Six-state clock model on the checkerboard lattice, with J₁, J₂, J₂′ and J₄

The infinite checkerboard lattice consists of the integer points (x, y) with x + y odd, with metric R² = x² + y². Only symmetries that also keep the grid of points with x and y both even count. Each site has an angle φ that is a multiple of 60°, and H = Σ 2J cos(φᵢ − φⱼ), counting each pair once, with couplings labelled by symmetry class.

class | R² | example | pairs per site
1 | 2 | (1,0) to (0,1) | 2
2 | 4 | (−1,0) to (1,0) | 1
2′ | 4 | (0,1) to (2,1) | 1
4 | 10 | (3,0) to (0,1) | 4

Bound the ground-state energy per site, E₀, for (J₁, J₂, J₂′, J₄) = (10, −6, 6, −3) and (−6, 3, 2, −2).

With spatial averages C = ⟨2cos(φᵢ − φⱼ)⟩, the energy per site is E = 2J₁C₁ + J₂C₂ + J₂′C₂′ + 4J₄C₄. An inequality that holds in every state of a small cluster can be averaged over all the cluster's symmetry images. That makes it a linear constraint on these moments in any configuration, periodic or not. Below, a, b, c, … are the values on a cluster's sites, in order, and brackets give the classes of their pairs. Each step adds a constraint that the last optimum violates, and minimizes E again. The steps were picked from a wider search, with the final certificate known.

For (10, −6, 6, −3), E = 20C₁ − 6C₂ + 6C₂′ − 12C₄. Term by term, E ≥ −88 at the moments (C₁, C₂, C₂′, C₄) = (−2, 2, −2, 2).
On the 4-site cluster a (0,−1), b (1,0), c (3,0), d (0,1) [ab, bd in class 1; ad, bc in 2; ac, cd in 4], with [ab] for 2cos(a − b), 4[ab] − 5[ac] + 3[ad] − 6[bc] + 4[bd] − 5[cd] ≥ −18 in all 6⁴ states, so L₁ = 18 + 8C₁ − 3C₂ − 10C₄ ≥ 0. It was −24 at the last optimum; now linear programming gives E ≥ −296/5 at (−2, 2, −2, −2/5).
On the 7-site cluster a (−1,0), b (1,0), c (−2,1), d (0,1), e (2,1), f (−1,2), g (1,2), add these lines, whose means follow the arrows:
  [ac] + [ad] + [bd] + [be] + [cf] + [df] + [dg] + [eg] → 8C₁
  −([ab] + [fg]) → −2C₂
  [af] + [bg] → 2C₂′
  −([ae] + [bc] + [cg] + [ef]) → −4C₄
Over 6⁷ states the least sum is −12, so L₂ = 6 + 4C₁ − C₂ + C₂′ − 2C₄ ≥ 0. It was −26/5; now E ≥ −110/3 at (1/6, 2, −2, 4/3).
On the sites of L₂, add:
  11([ad] + [bd] + [df] + [dg]) + 10([ac] + [be] + [cf] + [eg]) → 84C₁
  −8([ab] + [fg]) → −16C₂
  14([af] + [bg]) + 3([cd] + [de]) → 34C₂′
  −12([ae] + [bc] + [cg] + [ef]) → −48C₄
Over 6⁷ states the least sum is −132, so L₃ = 66 + 42C₁ − 8C₂ + 17C₂′ − 24C₄ ≥ 0. It was −9; now E ≥ −104/3 at (−1/3, 2, −4/5, 14/15).
On the sites of L₂, add:
  6([ac] + [be] + [cf] + [eg]) + 4([ad] + [bd] + [df] + [dg]) → 40C₁
  −10([ab] + [fg]) → −20C₂
  4([af] + [bg]) + 3([cd] + [de]) → 14C₂′
  −5([ae] + [bc] + [cg] + [ef]) → −20C₄
Over 6⁷ states the least sum is −72, so L₄ = 36 + 20C₁ − 10C₂ + 7C₂′ − 10C₄ ≥ 0. It was −28/5; now E ≥ −968/29 at (−19/29, 30/29, −12/29, 28/29).
The certificate is E + 968/29 = (22/87)L₁ + (48/29)L₂ + (14/87)L₃ + (20/87)L₄, in which no term is negative. From above, a search of periodic cells suggests φ = 300° where 3x + y ≡ 1 mod 8; φ = 240° for 3; φ = 120° for 5; otherwise φ = 60° (8-site cell). Per cell 2cos(φᵢ − φⱼ) sums to −16 over 16, 0 over 8, 0 over 8 and 32 over 32 pairs, and the moments are (−1, 0, 0, 1), so −968/29 ≤ E₀ ≤ −32. The gap, (20/87)·6 = 40/29, comes from L₄ = 6. The search did not close it.
Relative to the ordering energy (a uniformly random configuration’s energy minus this one’s), 32, the gap went 175%, 85%, 15%, 8.3%, 4.3%, and dropping one constraint widens it to 10% (L₁), 11% (L₂), 11% (L₃) or 8.3% (L₄). The simpler choice of φ = 300° where 2x + y ≡ 0 mod 6; φ = 240° for 1; φ = 180° for 2; φ = 120° for 3; φ = 60° for 4; otherwise φ = 0° (6-site cell) has moments (−1/2, −1, −1, 1), so the certificate's nonzero terms are L₁ = 7, L₂ = 2, L₃ = 12 and L₄ = 19, and it lies (22/87)·7 + (48/29)·2 + (14/87)·12 + (20/87)·19 = 330/29 above the lower bound.

For (−6, 3, 2, −2), E = −12C₁ + 3C₂ + 2C₂′ − 8C₄. With L₁ to L₄, E ≥ −50 at (2, −2, −2, 2).
On (0,−1), (3,0), (0,1) [ac in 2; ab, bc in 4], −3[ab] + 2[ac] − 3[bc] ≥ −8 in all 6³ states, so L₅ = 4 + C₂ − 3C₄ ≥ 0. It was −4; now E ≥ −118/3 at (2, −2, −2, 2/3).
On (1,0), (0,1), (2,1) [ab, ac in 1; bc in 2′], −3[ab] − 3[ac] + 2[bc] ≥ −8 in all 6³ states, so L₆ = 4 − 3C₁ + C₂′ ≥ 0. It was −4; now E ≥ −94/3 at (2, −2, 2, 2/3).
On (1,0), (−2,1), (0,1) [ac in 1; bc in 2′; ab in 4], [ab] − 2[ac] − [bc] ≥ −4 in all 6³ states, so L₇ = 4 − 2C₁ − C₂′ + C₄ ≥ 0. It was −4/3; now E ≥ −30 at (2, 2, 2, 2).
The certificate is E + 30 = 3L₅ + 3L₆ + L₇ + (2 − C₁). Take φ = 0° everywhere. Per cell 2cos(φᵢ − φⱼ) sums to 8 over 4, 4 over 2, 4 over 2 and 16 over 8 pairs, which matches the optimum, so E₀ = −30.
Relative to the ordering energy, 30, the gap went 67%, 31%, 4.4%, 0, and dropping one constraint reopens it to 40% (L₅), 31% (L₆) or 4.4% (L₇). For general couplings the multipliers are J₂ on L₅, 3J₂ + J₂′ + 4J₄ on L₆, 3J₂ + 4J₄ on L₇ and −2J₁ − 15J₂ − 3J₂′ − 20J₄ on (2 − C₁). Varying J₄ alone, the proof holds for −9/4 ≤ J₄ ≤ −39/20.

The searches whose results were kept took 0.3 s.